Moment hierarchy for the transverse-field Ising antiferromagnet on the J₁–J₂ honeycomb lattice, J = (1, 0.8), h = 4

Spins 1/2 with Pauli matrices X, Y, Z sit on the infinite J₁–J₂ honeycomb lattice. Its 2D cell has two sites (A1, A2), and A2(−1,0) is A2 shifted by (−1,0) cells. Each cell's nine bonds form two symmetry classes:
class 1, J₁ = 1: A1–A2, A1–A2(−1,0), A1–A2(0,−1) (first neighbours, making a connected net)
class 2, J₂ = 0.8: A1–A1(1,0), A1–A1(0,1), A1–A1(1,−1), A2–A2(1,0), A2–A2(0,1), A2–A2(1,−1) (second neighbours, making separate nets)
H = Σ J ZᵢZⱼ − h Σ Xᵢ counts each bond once, with h = 4. Bound the ground-state energy per site, e.

Bounds and proved ranges are rounded outwards (lower ends down, upper ends up). Gaps and percentages come from the printed numbers.

Let z₁, z₂ be the means of ⟨ZZ⟩ over each class and x that of ⟨X⟩ over the sites. Then e = 1.5 z₁ + 2.4 z₂ − 4x. A site's X term anticommutes with its half of its bonds, of norm 3.9. Their squares add, so e ≥ −√(4² + 3.9²) ≥ −5.5866.

Any state bounds e from above. These repeat a unit along the given cell vectors, perhaps with commuting or disjoint gates on top, so that interval arithmetic can evaluate them on the infinite lattice.
optimized unit | repeated by | e ≤
two unentangled spins | (1,0) (0,1) | −4 + 10⁻⁶
two spins with 9 commuting gates exp(−iθSᶻSᶻ), one a bond, in local axes | (1,0) (0,1) | −4.1534
one 16-site cluster | (3,−2) (1,2) | −4.1159
one 16-site cluster joined by four 4-site gates | (2,−2) (1,3) | −4.1504

The matrix ⟨P†Q⟩ over any list of operators is positive semidefinite in every state. A ground state averaged over symmetries keeps its energy, so entries can be equated under translations and 12 point operations, and many vanish or coincide by spin symmetries and time reversal. Optimizing over the remaining entries, or moments, is a semidefinite program, whose dual certificate is verified in interval arithmetic. The list is centred on A1, with 1 included, and reach is the sum of an operator's sites' distances from the centre, in bonds. For example, with A1, A2, A1(1,0), A2(−1,0) as sites 0 to 3, the matrix's real part includes
P \ Q | Z₀ | Z₁ | Z₂ | Z₃ | iY₀
Z₀ | 1 | z₁ | z₂ | z₁ | x
Z₁ | z₁ | 1 | z₁ | z₂ | 0
Z₂ | z₂ | z₁ | 1 | ⟨Z₂Z₃⟩ | 0
Z₃ | z₁ | z₂ | ⟨Z₂Z₃⟩ | 1 | 0
iY₀ | x | 0 | 0 | 0 | 1

rung | operators added (how many) | moments | e ≥ | relative gap to −4.1534 | uncertified z₁, z₂, x | seconds
1 | X, Y, Z to reach 1 (30); H's own bond strings to reach 1 (9) | 30 | −4.2063 | 1.3% | −0.10, −0.10, 0.95 | <0.1
2 | X, Y, Z to reach 3 (192); H's own bond strings to reach 4 (102) | 376 | −4.1700 | 0.40% | −0.09, −0.08, 0.96 | 0.7
3 | other Pauli strings on bonds to reach 2 (192) | 1344 | −4.1662 | 0.31% | −0.08, −0.07, 0.97 | 4
4 | X, Y, Z to reach 4 (327); other Pauli strings on bonds to reach 3 (528) | 3011 | −4.1657 | 0.30% | −0.08, −0.07, 0.97 | 33

Starting from rung 3's −4.1662, each group of operators is either dropped or extended by one shell, and the extensions' gains were used to choose rung 4:
operators | e ≥ if dropped | next reach (how many) | moments | e ≥ if extended
X, Y, Z | −4.1885 | 4 (327) | 1712 | −4.1661
H's own bond strings | −4.1662 | 5 (177) | 1642 | −4.1662
other Pauli strings on bonds | −4.1700 | 3 (528) | 2613 | −4.1658
Dropping X, Y, Z costs most, 0.0223 or 174% of that rung's gap. Of the extensions that were run, that of other Pauli strings on bonds gains most, 0.0004 or 3.1% of that rung's gap.

Rung 4 raises the −5.5866 found by hand to −4.1657, with a separate certificate that isn't printed. So −4.1657 ≤ e ≤ −4.1534, which is 0.1534 to 0.1657 below the unentangled state's −4. Diagonalizing 16 sites with periods (3,−2) (1,2) gives an uncertified −4.1590. Minimizing and maximizing a mean under rung 3 and e ≤ −4.1534 bounds it too.
symmetry-averaged mean | rung 4, uncertified | best trial state | proved range
z₁ | −0.084 | −0.075 | −0.122 to −0.046
z₂ | −0.073 | −0.063 | −0.102 to −0.045
x | 0.966 | 0.973 | 0.942 to 0.983
ZZ on A1–A2(1,−1) (2 steps) | 0.042 | not run | −0.008 to 0.096
ZZ on A1–A2(1,0) (2 steps) | 0.014 | not run | −0.018 to 0.047
ZZ on A1–A2(2,−1) (3 steps) | −0.011 | not run | −0.046 to 0.023
ZZ on A1–A2(1,1) (3 steps) | −0.007 | not run | not run
ZZ on A1–A2(−2,−2) (4 steps) | 0.004 | not run | not run

At other values of h, rung 3 and a state with commuting gates, its repeating unit and angles chosen afresh for each row, give these bounds, beside the rung's uncertified means:
h | e ≥ | e ≤ | relative gap | z₁ | z₂ | x | ZZ on A1–A2(1,−1)
1 | −1.5569 | −1.5017 | 3.7% | −0.22 | −0.28 | 0.54 | 0.34
2 | −2.2954 | −2.2387 | 2.5% | −0.14 | −0.14 | 0.87 | 0.14
3 | −3.2106 | −3.1868 | 0.75% | −0.10 | −0.09 | 0.94 | 0.07
5 | −5.1379 | −5.1302 | 0.15% | −0.07 | −0.06 | 0.98 | 0.03
6 | −6.1181 | −6.1131 | 0.082% | −0.06 | −0.05 | 0.98 | 0.02
8 | −8.0921 | −8.0895 | 0.032% | −0.05 | −0.04 | 0.99 | 0.01